Model of an ion on its first red and second blue sidebands with a Kerr term: bounds on ⟨σz⟩

A doublet (σz = ±1, σ₊ = σ₋† = |↑⟩⟨↓|) couples to an untruncated oscillator a. In units of a's quantum,
H = a†a + σz + 0.02a†²a² + 1.5(aσ₊ + a†σ₋) + 0.3(a†²σ₊ + a²σ₋).
Enclose ⟨σz⟩ in the lowest of the states that H connects to |0,↓⟩ (no quanta).

Bounds are rounded outwards (lower ones down, upper ones up), and pivots are rounded down. Widths come from the printed numbers.

aσ₊ annihilates |0,↓⟩, and a†²σ₊ and a†σ₋ alternately generate |0,↓⟩, |2,↑⟩, |3,↓⟩, |5,↑⟩, |6,↓⟩, …. In this chain d(n) = ⟨n|H|n⟩ and β(n) = ⟨n−1|H|n⟩², counting sites from 0.
|3j,↓⟩: d(2j) = 3j − 1 + 0.02(3j)(3j−1) = 0.18j² + 2.94j − 1, β(2j) = 2.25(3j).
|3j+2,↑⟩: d(2j+1) = (3j+2) + 1 + 0.02(3j+2)(3j+1) = 0.18j² + 3.18j + 3.04, β(2j+1) = 0.09(3j+2)(3j+1).
Thus d = −1, 3.04, 2.12, 6.4, 5.6, 10.12, 9.44, 14.2, … and β = 0, 0.18, 6.75, 1.8, 13.5, 5.04, 20.25, 9.9, ….

The lowest state is a trial state for H + εσz, whose lowest level therefore obeys E(ε) ≤ E(0) + ε⟨σz⟩. So E(0) is needed from above, and E(±ε) from below. The state ψ = (200, −47, 43, −11, 6, −1) has Σψ² = 44216 and Σdψ² = −40000 + 6715.36 + 3919.88 + 774.4 + 201.6 + 10.12 = −28378.64, and the links subtract 2(9400√0.18 + 2021√6.75 + 473√1.8 + 66√13.5 + 6√5.04) ≥ 20258.7, so ⟨H⟩ ≤ (−28378.64 − 20258.7)/44216 ≤ −1.0999. Its own value of σz, (−40000 + 2209 − 1849 + 121 − 36 + 1)/44216 ≈ −0.895, is no bound.

For ε = 0.05, d(2j) = 0.18j² + 2.94j − 1.05 and d(2j+1) = 0.18j² + 3.18j + 3.09. For any weight q > 0, a link can lower the energy by at most qψ(n)² + (β/q)ψ(n−1)², by a completed square. So H ≥ diag R, with R(n) = d(n) − q(n) − β(n+1)/q(n+1) and q(0) = 0. The weights q(2j) = 3j and q(2j+1) = 3j+2 give
R(2j) = 0.18j² + 2.94j − 1.05 − 3j − 0.09(3j+1) = 0.18j² − 0.33j − 1.14,
R(2j+1) = 0.18j² + 3.18j + 3.09 − (3j+2) − 2.25 = 0.18j² + 0.18j − 1.16.
Beyond site 5, R(n) ≥ R(6) = −0.51 ≥ x = −1.1453, so there the pivots of H − x, eliminated inwards by p(n) = d(n) − x − β(n+1)/p(n+1), are at least q(n). From q(6) = 9, rounding down:
p(5): 11.3153 − 20.25/9 → 9.0653
p(4): 6.6953 − 5.04/9.0653 → 6.1393
p(3): 7.5953 − 13.5/6.1393 → 5.3963
p(2): 3.2153 − 1.8/5.3963 → 2.8817
p(1): 4.2353 − 6.75/2.8817 → 1.8929
p(0): 0.0953 − 0.18/1.8929 → 0.0002
All are positive, so E(0.05) ≥ −1.1453.

For ε = −0.05, d(2j) = 0.18j² + 2.94j − 0.95 and d(2j+1) = 0.18j² + 3.18j + 2.99. The same q gives R(2j) = 0.18j² − 0.33j − 1.04 and R(2j+1) = 0.18j² + 0.18j − 1.26. Beyond site 5, R(n) ≥ R(6) = −0.41 ≥ x = −1.0559, and from q(6) = 9:
p(5): 11.1259 − 20.25/9 → 8.8759
p(4): 6.7059 − 5.04/8.8759 → 6.138
p(3): 7.4059 − 13.5/6.138 → 5.2064
p(2): 3.2259 − 1.8/5.2064 → 2.8801
p(1): 4.0459 − 6.75/2.8801 → 1.7022
p(0): 0.1059 − 0.18/1.7022 → 0.0001
So E(−0.05) ≥ −1.0559.

Hence ⟨σz⟩ ≥ (−1.1453 + 1.0999)/0.05 = −0.908 and ⟨σz⟩ ≤ (−1.0999 + 1.0559)/0.05 = −0.88. With more digits in the energies:
last site kept | ε | lower | upper | width/range of σz
2 | ±0.1 | −1.03 | −0.76 | 0.14
2 | ±0.01 | −2.12 | 0.32 | 1.2
2 | ±0.001 | −13.1 | 11.3 | 12
5 | ±0.1 | −0.905 | −0.881 | 0.012
5 | ±0.01 | −0.906 | −0.882 | 0.012
5 | ±0.001 | −1.00 | −0.79 | 0.11
10 | ±0.1 | −0.904 | −0.882 | 0.011
10 | ±0.01 | −0.8948 | −0.8927 | 0.0011
10 | ±0.001 | −0.89388 | −0.89366 | 1.1e-4

The curvature −E″(0) ≈ 0.21 adds about 0.21|ε| to the width at small ε, while errors in the energies are divided by |ε|. From the row with last site 10 and ε = ±0.001, −0.89388 ≤ ⟨σz⟩ ≤ −0.89366.